Lehmann's and Ritz's bounds from two functions for a quadratic-plus-quartic potential in three dimensions

A particle in three dimensions has H = −∇² + V with V = r⁴/10 + r²/4 (ħ²/2m = 1). E₀ < E₁ < … are its levels among radial states. Enclose E₀ and E₁ with 2 × 2 matrices.

Bounds, including those on roots, are rounded outwards (lower ones down, upper ones up). Percentage gaps come from the rounded numbers as printed.

Here ∇²ψ = ψ″ + 2ψ′/r, with weight r².

The harmonic potential V₀ = r² has levels eₙ = 4n + 3. Since
  V − V₀ + 45/32 = r⁴/10 − 3r²/4 + 45/32 = (1/10)(r² − 15/4)² ≥ 0
min–max gives E₂ ≥ 11 − 45/32 = 307/32 > 19/2.

Put K = H − 19/2, and take χ₁ = φ = e^(−r²/2) and χ₂ = r²φ. Then Kχ₁ = (r⁴/10 − 3r²/4 − 13/2)φ and Kχ₂ = (r⁶/10 − 3r⁴/4 − 5r²/2 − 6)φ. Averaging over the normalized φ², ⟨rⁿ⁺²⟩/⟨rⁿ⟩ = (n + 3)/2, so ⟨r²⟩ = 3/2, ⟨r⁴⟩ = 15/4, ⟨r⁶⟩ = 105/8, ⟨r⁸⟩ = 945/16, ⟨r¹⁰⟩ = 10395/32 and ⟨r¹²⟩ = 135135/64. Then
  A₁₁ = (χ₁, Kχ₁) = ⟨r⁴/10 − 3r²/4 − 13/2⟩ = 3/8 − 9/8 − 13/2 = −29/4
  A₁₂ = (χ₁, Kχ₂) = ⟨r⁶/10 − 3r⁴/4 − 5r²/2 − 6⟩ = 21/16 − 45/16 − 15/4 − 6 = −45/4
  A₂₂ = (χ₂, Kχ₂) = ⟨r⁸/10 − 3r⁶/4 − 5r⁴/2 − 6r²⟩ = 189/32 − 315/32 − 75/8 − 9 = −357/16
  B₁₁ = (Kχ₁, Kχ₁) = ⟨r⁸/100 − 3r⁶/20 − 59r⁴/80 + 39r²/4 + 169/4⟩ = 189/320 − 63/32 − 177/64 + 117/8 + 169/4 = 8437/160
  B₁₂ = (Kχ₁, Kχ₂) = ⟨r¹⁰/100 − 3r⁸/20 − 27r⁶/80 + 123r⁴/20 + 83r²/4 + 39⟩ = 2079/640 − 567/64 − 567/128 + 369/16 + 249/8 + 39 = 26607/320
  B₂₂ = (Kχ₂, Kχ₂) = ⟨r¹²/100 − 3r¹⁰/20 + r⁸/16 + 51r⁶/20 + 61r⁴/4 + 30r² + 36⟩ = 27027/1280 − 6237/128 + 945/256 + 1071/32 + 915/16 + 45 + 36 = 94551/640
and the overlaps are S = [[1, 3/2], [3/2, 15/4]]. A is negative definite, with determinant 2253/64.

Write E = 19/2 − s. Ritz's det(A + sS) = 0 is 32s² − 336s + 751 = 0, with roots of at least 7.2733 and 3.2266. Lehmann's det(B + sA) = 0 is 600800s² − 6431520s + 14965723 = 0, with roots of at most 7.2862 and 3.4188. The latter is Ritz's method for 1/K on the vectors Kχ, and gives lower bounds on E₀ and E₁, since K has no third negative level.

So 2.2138 ≤ E₀ ≤ 2.2267 and 6.0812 ≤ E₁ ≤ 6.2734, gaps of 0.32% and 4.8% of the numerical spacing. The uncertified numerical values are 2.21693 and 6.21559.